Cutting a 13-site piece of the square lattice into fragments: lower bounds in the Hubbard model

The sites, with one orbital each, lie on a square grid:

 1   2   3
 4   5   6   7   8
         9      10
        11  12  13

The 15 nearest-neighbour bonds are 1–2–3, 4–5–6–7–8, 11–12–13, 1–4, 2–5, 3–6, 6–9, 8–10, 9–11 and 10–13. The Hamiltonian is H = −t Σ hᵢⱼ + U Σ nᵢ↑nᵢ↓, where hᵢⱼ = Σσ (c†ᵢσ cⱼσ + h.c.) hops along a bond. Here t = 1 and U = 8, so energies are in units of t.

We bound E₀, the lowest energy of this finite lattice model with 13 electrons, using interacting pieces of at most six sites.

Bounds are rounded outwards (lower ones down, upper ones up). Gaps and percentages come from the printed numbers.

From above, the best determinant found gives −3.637 and a matrix-product state of bond dimension 200 gives E₀ ≤ −4.623, with a hopping energy of −8.61. For a lower bound, put xᵢ = nᵢ − 1 and qᵢ = xᵢ²/2. Since Σxᵢ = 0, the on-site terms equal 8Σqᵢ. If H is cut into pieces, E₀ is at least the sum of their lowest eigenvalues, each taken over all electron numbers N and spins S (Anderson's bound).

Start with the stars (a site and its neighbours). Each term is shared equally among those of the 13 pieces that contain it. Like pieces share a row.

piece | how many | N, S | energy ≥
−(1/2)(h₁₂ + h₂₃ + h₂₅) + (8/3)(q₁ + q₃) + 2(q₂ + q₅) | 1 | 4, 1 | −0.7546
−(1/2)(h₁₂ + h₁₄) + (8/3)(q₁ + q₄) + 2q₂ | 2 | 3, 1/2 | −0.5282
−0.5(h₂₃ + h₃₆) + 2q₂ + (8/3)q₃ + 1.6q₆ | 1 | 3, 1/2 | −0.5779
−0.5(h₂₅ + h₄₅ + h₅₆) + 2(q₂ + q₅) + (8/3)q₄ + 1.6q₆ | 1 | 4, 1 | −0.8068
−0.5(h₃₆ + h₅₆ + h₆₇ + h₆₉) + (8/3)(q₃ + q₇ + q₉) + 2q₅ + 1.6q₆ | 1 | 5, 3/2 | −0.9705
−0.5(h₆₇ + h₇₈) + 1.6q₆ + (8/3)(q₇ + q₈) | 2 | 3, 1/2 | −0.5498
−(1/2)(h₇₈ + h₈,₁₀) + (8/3)(q₇ + q₈ + q₁₀) | 5 | 3, 1/2 | −0.4988

So E₀ ≥ −0.7546 − 2×0.5282 − 0.5779 − 0.8068 − 0.9705 − 2×0.5498 − 5×0.4988 = −7.7598. The pieces' ground states disagree: ⟨h₆₇⟩ is 0.76 in {3, 5, 6, 7, 9} but 1.11 in {6, 7, 8} (the symmetry-averaged trial state has 0.51), and ⟨q₆⟩ is 0.057 in {2, 3, 6} but 0.133 in {3, 5, 6, 7, 9} (the trial state has 0.056). Moving a little of a term to the piece where it contributes the higher energy raises the sum.

The next table tunes the shares, then adds a free-electron piece that spans the whole graph (its minimum is −Σ|one-electron levels|), and then lets overlapping pieces trade terms Sᵢ·Sⱼ, xᵢxⱼ and longer hops that cancel in the sum. A linking piece is a bond that those rings miss, with its neighbours if that makes at most six.

pieces | how many | sites in each | equal | tuned | free piece | trades | gap/hopping energy | seconds
bonds | 15 | 2 | −13.829 | −13.699 | −11.625 | −11.625 | 81% | 0.9
stars | 13 | 3–5 | −7.760 | −6.053 | −6.053 | −5.908 | 15% | 3.3
connected triples | 22 | 3 | −8.610 | −7.140 | −7.140 | −7.110 | 29% | 5.1
squares with linking pieces | 10 | 4–6 | −7.007 | −5.690 | −5.690 | −5.572 | 11% | 8.9
connected sets of four | 32 | 4 | −8.173 | −5.786 | −5.786 | −5.546 | 11% | 13
fused squares (joined in pairs where they share a bond) with linking pieces | 9 | 4–6 | −6.399 | −5.157 | −5.157 | −5.026 | 4.7% | 9.4

For the fused squares with linking pieces, the three steps remove 70%, 0% and 7% of the equal shares' gap.

Here is a whole certificate on the fused squares with linking pieces, with the shares from the column “tuned” rounded. Copies are images under the symmetry (7↔9, 8↔11, 10↔12). A piece's slack is its mean in the symmetry-averaged trial state less its bound.

piece | copies | N, S | energy ≥ | slack
−(h₁₂ + h₁₄ + h₂₃ + h₂₅ + h₄₅) − 0.46h₃₆ − 0.5h₅₆ + 8(q₁ + q₂ + q₄) + 7.1q₃ + 7.6q₅ − 0.38q₆ | 1 | 6, 0 | −1.906 | 0.069
−0.27h₃₆ − 0.25h₅₆ − 0.54h₆₇ − 0.3h₆₉ − 0.23h₇₈ + 0.45q₃ + 0.2q₅ + 4.26q₆ + 4q₇ + 0.05q₈ + 0.47q₉ | 2 | 6, 1 | −0.522 | 0.100
−0.16h₆₇ − 0.45h₇₈ − 0.27h₈,₁₀ − 0.07q₆ + 2.99q₇ + 3.79q₈ + 0.38q₁₀ | 2 | 3, 1/2 or 5, 1/2 | −0.333 | 0.044
−0.32h₇₈ − 0.52h₈,₁₀ − 0.22h₁₀,₁₃ + 0.54q₇ + 4.25q₈ + 3.67q₁₀ − 0.1q₁₃ | 2 | 4, 0 | −0.405 | 0.048
−0.21h₈,₁₀ − 0.49h₁₀,₁₃ − 0.29h₁₂,₁₃ − 0.09q₈ + 3.5q₁₀ + 0.45q₁₂ + 4.1q₁₃ | 2 | 4, 0 | −0.371 | 0.046

So E₀ ≥ −1.906 − 2×0.522 − 2×0.333 − 2×0.405 − 2×0.371 = −5.168. The slacks of all copies add up to 0.545, which is this certificate's gap, and 37% of that lies in the piece on {3, 5, 6, 7, 8, 9} and its image. The best entry in the table of all the cuts gives −5.026 ≤ E₀ ≤ −4.623.